Casimir bounds for spins 1/2 on a tetrahedron with a dangling site

All 5 sites have spin s = 1/2. H = Σ J Sᵢ·Sⱼ over 7 bonds:
J = 3 on 1–2, 1–3, 1–4, 2–3, 2–4, 3–4
J = 1 on 4–5
Bound E₀, the lowest of its 32 energies, by splitting H into solvable pieces.

Bounds are rounded outwards (lower ones down, upper ones up). Gaps, the slack and its shares come from the printed numbers.

If H is a sum of pieces, E₀ is at least the sum of their lowest eigenvalues. S(A) sums the spins on the sites A, so S(A)² = Σ s(s+1) + 2Σ Sᵢ·Sⱼ. Two such spins of sizes a and b, coupled to c (written a ⊗ b → c), have S(A)·S(B) = [c(c+1) − a(a+1) − b(b+1)]/2. Images are under the 6 symmetries generated by (2 3) and (1 2).

Minimizing each bond, E₀ ≥ −6×3×(1/2)×(1/2 + 1) − (1/2)×(1/2 + 1) = −14.25. That would need S₄·S(1,2,3,5) = −4×0.75 = −3, below its minimum −1.5.

A star is a site with some of its neighbours. A linear program shares the couplings among stars:
  S₄·S(1,2,3,5) ≥ −(1/2)×(2 + 1) = −1.5
  1.5 S₁·S(2,3,4) ≥ −1.5×(1/2)×(3/2 + 1) = −1.875; likewise S₂·S(1,3,4) and S₃·S(1,2,4)
  0.5 S₄·S(1,2,3) ≥ −0.5×(1/2)×(3/2 + 1) = −0.625
Pairs in several pieces get their full J: 2×1.5 = 3 on 1–2; 1.5 + 1 + 0.5 = 3 on 1–4 (and pairs equivalent by symmetry). So E₀ ≥ −1.5 − 3×1.875 − 0.625 = −7.75. No weights do better: ⟨Sᵢ·Sⱼ⟩ = −5/12 on 1–2, 1–3, 1–4, 2–3, 2–4, 3–4; −0.25 on 4–5 obeys all such inequalities at this energy. But it makes S(1,2,3,4)² = 3 + 2×(−6×5/12) = −2, below its minimum 0.

Adding triangles and tetrahedra:
  1.5 S(1,2,3,4)² ≥ 0
  S₄·S₅ ≥ −(1/2)×(1/2 + 1) = −0.75
Subtract the squares' s(s+1) terms, 6×0.75 = 4.5. So E₀ ≥ −0.75 − 4.5 = −5.25. Bicliques such as S(1,2)·S(3,4) gain nothing.

S(A)², S(B)² and S(A)·S(B) commute, so mixed pieces are solvable too, bonded or not:
  (1/3) S(1,5)·S(2,3,4) + (1/6) S(1,5)² + (2/3) S(2,3,4)² is least at 1 ⊗ 1/2 → 1/2: (1/3)×(−1) + (1/6)×2 + (2/3)×(3/4) = 1/2 [3 images]
  −S₅·S(1,2,3) + (1/2) S(1,2,3)² is least at 1/2 ⊗ 1/2 → 1: −(1/4) + (1/2)×(3/4) = 1/8
Pairs in several pieces get their full J: 4/3 + 1 + 2×1/3 = 3 on 1–2; 2×4/3 + 1/3 = 3 on 1–4; 3×1/3 − 1 = 0 on 1–5; 3×1/3 = 1 on 4–5 (and pairs equivalent by symmetry). Subtract the squares' s(s+1) terms, (17/2)×(3/4) = 51/8. So E₀ ≥ 3×1/2 + 1/8 − 51/8 = −19/4.

Any state's mean energy bounds E₀ from above. A collinear state with 2, 4 down frustrates 1–3, 2–4 and gives −4×0.75 − 0.25 + 2×0.75 = −1.75. In a coupled state Sᵢ acts as gᵢS(A) (projection theorem), with g = 1 at first. Joining A to B adds the energy K times the product S(A)·S(B), where K = Σ J gᵢgⱼ over the bonds between them:
  Align S(1,3) to 1: g = 1/2, inner bonds 3×0.25 = 0.75.
  Align S(2,4) to 1: g = 1/2, inner bonds 3×0.25 = 0.75.
  S(1,3) with S(2,4), 1 ⊗ 1 → 0: product (0 − 2 − 2)/2 = −2, K = 4×3×(1/2)×(1/2) = 3, energy −6.
So E₀ ≤ 2×0.75 − 6 = −4.5, with S = 1/2 carried by S₅.

method | certified E₀ | relative gap to −4.57287
7 bonds | ≥ −14.2500 | 212%
+ 23 stars | ≥ −7.7500 | 69%
+ 5 triangles and tetrahedra | ≥ −5.2500 | 15%
+ 3 bicliques | ≥ −5.2500 | 15%
4 pieces as above | ≥ −4.7500 | 3.9%
SDP, ⟨O†O⟩ ≥ 0 for O linear in the spins (4 moments, <0.1 s) | ≥ −5.2501 | 15%
SDP, O quadratic (8 moments, <0.1 s) | ≥ −4.57288 | <0.001%
collinear | ≤ −1.7500 | 62%
coupled | ≤ −4.5000 | 1.6%
diagonalization (blocks ≤ 5, <0.1 s) | −4.57288 to −4.57287 | 0

Uncertified ⟨Sᵢ·Sⱼ⟩, averaged over images, in one of the degenerate ground states (coupled state in brackets): −0.250 (−0.250) on 1–2, −0.241 (−0.250) on 1–4, −0.156 (0.000) on 4–5. The last split's slack, −4.57287 + 4.75 = 0.17713, divides among its pieces by how far their means in that state (from unrounded correlations) exceed their minima:
piece | mean | minimum | share with images
−S₅·S(1,2,3) + 0.5 S(1,2,3)² | 0.247 | 0.125 | 69%
(1/3) S(1,5)·S(2,3,4) + (1/6) S(1,5)² + (2/3) S(2,3,4)² | 0.5184 | 0.5 | 31%

Diagonalization finds S = 1/2 for the ground state. It puts other total spins, led by 3/2, above −1.6655, so at least 2.90737 higher.